Casimir bounds for a Heisenberg magnet on an infinite decorated chain of three sites per cell

Site i has spin sᵢ and spin vector Sᵢ (ħ = 1). H is the sum of h over all shifts of the site numbers by multiples of 3. Enclose the ground-state energy per cell, e₀, for
  (a) h = S₁·S₂ + S₁·S₃ + S₂·S₅ + S₃·S₅, with all spins 1/2
  (b) h = S₁·S₂ + 3S₁·S₃ + 2S₂·S₅ + 3S₃·S₅, with all spins 1
  (c) h = 2S₁·S₂ + 3S₁·S₃ + S₂·S₅ + S₃·S₅, with spin 1/2 on sites 1 and 2; 1 on site 3
  (d) h = S₁·S₂ + S₁·S₃ + S₂·S₅ + S₃·S₅, with all spins 5/2

(a) Giving each term its own lowest eigenvalue, e₀ ≥ −3. Larger blocks can do better, and the addition of angular momenta solves some of them. Translates of a term count as the same term.

If the spins of two groups of sites add up to p ≥ q, the scalar product of their spin vectors is at least −q(p + 1). Allowing stars (a site with some of its neighbours), write h as the sum of the left sides in
  (1/2)S₁·(S₂ + S₃) ≥ −(1/2)·(1/2)·2 = −1/2
  (1/2)S₅·(S₂ + S₃ + S₄ + S₈) ≥ −(1/2)·(1/2)·3 = −3/4
  (1/2)S₃·(S₁ + S₅) ≥ −1/2
The shared terms add up: 1/2 + 1/2 = 1 for S₁·S₂, S₁·S₃, S₃·S₅; (1/2)·2 = 1 for S₂·S₅. So e₀ ≥ −7/4 = −1.75. Allowing bipartite blocks (two groups with every bond between them) gains nothing.

For an upper bound, take the state, repeated every six sites, with
  S₂ + S₃ (spin 1) and S₁ + S₅ (spin 1) coupled to spin 0, with scalar product −2
  the singlet S₄·S₆ = −3/4
In a group of sites at its largest spin p, Sᵢ acts as sᵢ/p times the group's spin, and an inner bond gives sᵢsⱼ. A bond between separate factors of the state gives ⟨Sᵢᶻ⟩⟨Sⱼᶻ⟩. Two cells give e₀ ≤ [−1/2 − 1/2 − 1/2 − 1/2 − 3/4]/2 = −11/8 = −1.375.

Hence −1.75 ≤ e₀ ≤ −1.375, a gap of 27% of the trial energy's depth below the spectrum's mean (at 0). A ring of 12 sites gives −1.606 (uncertified).

(b) Term by term, e₀ ≥ −18.

Allowing stars, write h as the sum of the left sides in
  S₁·S₃ ≥ −1·2 = −2
  S₅·(S₂ + S₃ + S₄ + S₈) ≥ −1·5 = −5
  2S₃·(S₁ + S₅) ≥ −2·1·3 = −6
Here 1 + 2 = 3 for S₁·S₃, S₃·S₅; 1·2 = 2 for S₂·S₅. So e₀ ≥ −13. Allowing bipartite blocks gains nothing.

For an upper bound, take the state, repeated every six sites, with
  S₁ + S₅ (spin 2) and S₃ coupled to spin 1 down, with scalar product −3 and ⟨S₁ᶻ⟩ = ⟨S₅ᶻ⟩ = −3/4, ⟨S₃ᶻ⟩ = 1/2
  S₄ + S₈ (spin 2) and S₆ coupled to spin 1 up, with scalar product −3 and ⟨S₄ᶻ⟩ = ⟨S₈ᶻ⟩ = 3/4, ⟨S₆ᶻ⟩ = −1/2
The moments follow from a rule: if spins p and q are coupled to total spin S with Sᶻ = S, the first has the mean z component [S(S+1) + p(p+1) − q(q+1)]/(2S + 2). Two cells give e₀ ≤ [(−3/4)·(3/4) + 3·(−3/2) + 2·(3/4)·(−3/4) + 3·(−3/2) + (3/4)·(−3/4) + 3·(−3/2) + 2·(−3/4)·(3/4) + 3·(−3/2)]/2 = −171/16 = −10.6875.

Hence −13 ≤ e₀ ≤ −10.6875, a gap of 22% of the trial energy's depth below the spectrum's mean (at 0). A ring of 9 sites gives −11.080.

(c) Term by term, e₀ ≥ −25/4.

Allowing stars, write h as the sum of the left sides in
  S₁·S₃ ≥ −(1/2)·2 = −1
  (3/2)S₁·(S₂ + S₃) ≥ −(3/2)·(1/2)·(5/2) = −15/8
  (1/2)S₅·(S₂ + S₃ + S₄ + S₈) ≥ −(1/2)·(1/2)·(7/2) = −7/8
  (1/2)S₃·(S₁ + S₅) ≥ −(1/2)·1·2 = −1
Here 1 + 3/2 + 1/2 = 3 for S₁·S₃; 3/2 + 1/2 = 2 for S₁·S₂; (1/2)·2 = 1 for S₂·S₅; 1/2 + 1/2 = 1 for S₃·S₅. So e₀ ≥ −19/4 = −4.75. Allowing bipartite blocks gains nothing.

For an upper bound, take the state, repeated every three sites, with
  S₁ + S₅ (spin 1) and S₃ coupled to spin 0, with scalar product −2
This gives ⟨h⟩ = 3·(−1) − 1 = −4.

Hence −4.75 ≤ e₀ ≤ −4, a gap of 19% of the trial energy's depth below the spectrum's mean (at 0). A ring of 9 sites gives −4.307.

(d) Term by term, e₀ ≥ −35.

Allowing stars, write h as the sum of the left sides in
  (1/2)S₁·(S₂ + S₃) ≥ −(1/2)·(5/2)·6 = −15/2
  (1/2)S₅·(S₂ + S₃ + S₄ + S₈) ≥ −(1/2)·(5/2)·11 = −55/4
  (1/2)S₃·(S₁ + S₅) ≥ −15/2
Here 1/2 + 1/2 = 1 for S₁·S₂, S₁·S₃, S₃·S₅; (1/2)·2 = 1 for S₂·S₅. So e₀ ≥ −115/4 = −28.75. Allowing bipartite blocks gains nothing.

For an upper bound, take the state, repeated every six sites, with
  S₁ᶻ = S₅ᶻ = S₆ᶻ = 5/2, S₃ᶻ = S₄ᶻ = S₈ᶻ = −5/2
Two cells give e₀ ≤ [(5/2)·(−5/2) + (5/2)·(−5/2) + (−5/2)·(5/2) + (−5/2)·(5/2) + (−5/2)·(5/2) + (−5/2)·(5/2) + (5/2)·(−5/2) + (5/2)·(−5/2)]/2 = −25.

Hence −28.75 ≤ e₀ ≤ −25, a gap of 15% of the trial energy's depth below the spectrum's mean (at 0).